A four-state model of the C3–C4 spin correlation in 2-borylthiophene, bounded by hand

2-Borylthiophene, C₄H₅BS, is the planar ring S–C(BH₂)–CH–CH–CH, numbered 1 to 5 in that order, with B6 on C2. The ring atoms lie on a circle in the yz plane, with z pointing from its centre to S1 and numbers increasing from +z towards +y, and outside bonds are radial (120° angles within substituents). It has S1–C2 = 1.74, C2–C3 = 1.41, C3–C4 = 1.41, C4–C5 = 1.39, C5–S1 = 1.71, C2–B6 = 1.52, B–H = 1.19 and C–H = 1.09 Å. Take the Coulomb Hamiltonian Ĥ of 6 π electrons (44 more are frozen) in 6 orbitals: π₁² π₂² π₃² of Hartree–Fock (RHF) in cc-pVDZ, and the 3 virtual π combinations closest to the STO-3G space. A is the C3–C4 spin correlation, the scalar product of the π spins on the two atoms. Atomic orbitals are the valence STO-3G functions, projected on the active orbitals and Löwdin-orthogonalized.

Keep only the RHF determinant Φ and the normalized parts π₃² → π₄² of ĤΦ, π₂ → π₄ of AΦ and π₃² → π₅² of ĤΦ. In that order, rounding defines a finite model. With rows separated by semicolons, the energy above Φ's, in 0.01 Eh, is
H = [0, 6, 0, 5; 6, 58, −1, 10; 0, −1, 31, 0; 5, 10, 0, 83],
and A = −0.1207 + 0.01B, with
B = [0, 1, 8, −2; 1, −16, 3, 1; 8, 3, 4, 0; −2, 1, 0, −1].
Enclose ⟨B⟩ in the lowest eigenvector ψ of H, whose eigenvalue is E₀. Bounds are rounded outwards.

The bounds on s² and 2sΔ, and the second proof's energy U, are rounded up before they are used. Widths and the percentage come from the printed numbers.

Without its first row and column, H has Gershgorin discs that start at 58 − 1 − 10 = 47, 31 − 1 = 30 and 83 − 10 = 73. By interlacing, its second eigenvalue is at least β = 30. The discs of B give −21 ≤ B ≤ 15. A trial vector with mean energy U and variance σ² is within an angle of ψ whose sine s obeys s² ≤ σ²/(σ² + (β − U)²). If B has mean b and variance Δ² in it, splitting ψ along and across it gives b − 2sΔ − s²(b + 21) ≤ ⟨B⟩ ≤ b + 2sΔ + s²(15 − b).

Φ itself has U = b = 0, σ² = 6² + 5² = 61 and Δ² = 1² + 8² + 2² = 69. So s² ≤ 61/(61 + 30²) ≈ 0.0635, 2sΔ ≤ 4.19, and ⟨B⟩ lies in [−6, 6].

First-order perturbation theory gives (1, −6/58, 0/31, −5/83), and 20 times that rounds to v = (20, −2, 0, −1). Then v·v = 405, Hv = (−17, −6, 2, −3) and Bv = (0, 51, 154, −41), so U = −325/405 ≈ −0.802469, σ² = 338/405 − U² ≈ 0.19061, b = −61/405 ≈ −0.151 and Δ² = 27998/405 − b² ≈ 69.11. So s² ≤ 0.19061/(0.19061 + 30.802²) ≈ 0.000201, 2sΔ ≤ 0.236, and ⟨B⟩ lies in [−0.40, 0.09].

Correcting each entry but the first by its residual over H_ii − U gives (20, −2 + 7.6/58.8, −2/31.8, −1 + 3.8/83.8), and 5 times that rounds to v = (100, −9, 0, −5). Then v·v = 10106, Hv = (−79, 28, 9, −5) and Bv = (1, 239, 773, −204), so U = −8127/10106 ≈ −0.8041757, σ² = 7131/10106 − U² ≈ 0.058922, b = −1031/10106 ≈ −0.102 and Δ² = 696267/10106 − b² ≈ 68.89. So s² ≤ 0.058922/(0.058922 + 30.804²) ≈ 6.21×10⁻⁵, 2sΔ ≤ 0.131, and ⟨B⟩ lies in [−0.24, 0.03].

A second proof needs no gap. If H + λB − L is positive, its mean in ψ gives λ⟨B⟩ ≥ L − E₀ ≥ L − U, with U = −0.8041 from the last v. Each L is just under the lowest eigenvalue of H + λB, found numerically, at the best of 12 round λ of each sign. For λ = 0.02 and L = −0.8097 that matrix is [0.8097, 6.02, 0.16, 4.96; 6.02, 58.4897, −0.94, 10.02; 0.16, −0.94, 31.8897, 0; 4.96, 10.02, 0, 83.7897]. Eliminating from the last row up, exactly but shown rounded, leaves [0.51609, 5.42686, 0.16; 5.42686, 57.29146, −0.94; 0.16, −0.94, 31.8897], then [0.51529, 5.43157; 5.43157, 57.26375], and finally 0.51529 − 5.43157²/57.26375 ≈ 9×10⁻⁵. All pivots are positive, so ⟨B⟩ ≥ (−0.8097 + 0.8041)/0.02 = −0.28.

For λ = −0.02 and L = −0.8028 that matrix is [0.8028, 5.98, −0.16, 5.04; 5.98, 59.1228, −1.06, 9.98; −0.16, −1.06, 31.7228, 0; 5.04, 9.98, 0, 83.8228]. Eliminating from the last row up, exactly but shown rounded, leaves [0.49976, 5.37993, −0.16; 5.37993, 57.93457, −1.06; −0.16, −1.06, 31.7228], then [0.49895, 5.37459; 5.37459, 57.89916], and finally 0.49895 − 5.37459²/57.89916 ≈ 5×10⁻⁵. All pivots are positive, so ⟨B⟩ ≤ (−0.8028 + 0.8041)/(−0.02) = −0.065.

The second proof's interval is 1.3 times narrower than the first proof's best. Together they put ⟨B⟩ in [−0.24, −0.065], and this model's ⟨A⟩ in [−0.1231, −0.12135]. Diagonalization (uncertified) gives E₀ = −0.8054, a second eigenvalue of 31.0 against β = 30, and ⟨B⟩ = −0.172, of whose size the width is 102%. With all ¹A′ states of these orbitals, ⟨A⟩ would be −0.174; the bounds cover neither the truncation nor the rounding.